A Delsarte–Yudin test of the axes through an eigenspace embedding of the block graph of a Steiner system S(2, 3, 19) as a ground state of −r on ℝP¹⁷

N = 57 undirected axes in ℝ¹⁸ act as classical particles. Two at an angle θ have the distance r = sin θ. The energy E sums −r over all 1596 pairs, and E₀ is its minimum. The candidate is the axes through the vertices of the block graph of a Steiner system S(2, 3, 19), which is distance-regular with intersection array {24, 12; 1, 9}, projected on the eigenspace 5 of its adjacency matrix and normalized.

Bounds are rounded outwards (lower ones down, upper ones up). Unlike other decimals, differences from a bound (also as percentages) use its printed value.

A vertex has 24, 32 others at graph distances 1, 2. The eigenvalue equation for the inner products t_i at distance i reads 24t₁ = 5, 1 + 11t₁ + 12t₂ = 5t₁, so they are 5/24, −3/16. Their squares sum to 19/6 over all vertices, which confirms the dimension 57/(19/6) = 18. For axes these inner products are squared.

With t = cos²θ, a pair has f(t) = −(1 − t)^(1/2). The zonal polynomials of ℝP¹⁷ are P₁ = (18t − 1)/17, P₂ = (440t² − 120t + 3)/323, P₃ = (4576t³ − 2640t² + 330t − 5)/2261, … Decimals are calculated from unrounded values, and then rounded.
t | partners n | f | P₁ | P₂ | P₃
9/256 | 32 | −0.9822646028 | −47/2176 | −291/139264 | 0.0015646
25/576 | 24 | −0.9780578829 | −7/544 | −3011/705024 | 0.0020893
So E/N = ½ Σ n f = −27.45292824. The candidate's structure factors S_k = 1 + Σ n P_k are S₁ = 0, S₂ = 97603/117504, S₃ = 1.1002, so it's a 1-design. Any configuration's S_k are sums of squares, and for h = Σ c_k P_k,
2E/N = 57c₀ − h(1) + Σ n (f − h) + Σ_(k≥1) c_k S_k.
A bound needs h ≤ f and c₁, c₂, … ≥ 0.

Interpolating f at its own 9/256, 9/256, 25/576, 25/576 gives Newton coefficients −0.9822646028, 0.5090278104, 0.1324605236, 0.06908669039, and h = −0.9710525307 + 0.5098880535 P₁ + 0.1207300719 P₂ + 0.03413570956 P₃. It proves E₀/N ≥ −27.52185, and misses the candidate by (c₂S₂ + c₃S₃)/2 ≈ 0.0689.

With S₁ = 0 the 56 partners have the mean t = 13/336, so Jensen's inequality suggests a tangent nearby. At t = 1/26, f = −0.9805806757 and f′ = 0.5099019514, so the tangent is h = −0.971864403 + 0.4815740652 P₁. The slack f − h = (t − 1/26)² f⁽²⁾(ξ)/2 is nonnegative, like every derivative of f. Hence E₀/N ≥ (57c₀ − h(1))/2 ≈ (57 × (−0.971864403) − (−0.4902903378))/2, and
−27.4529904 ≤ E₀/N ≤ −27.4529282.

These bounds differ by 6.22×10⁻⁵, which is 0.024% of the 0.264 saved over random positions. Of the slack, 37.3% comes from t = 9/256 and 62.7% from t = 25/576. The best of 63 numerical descents stops 0.00075 per particle above the candidate, so its optimality is left open here.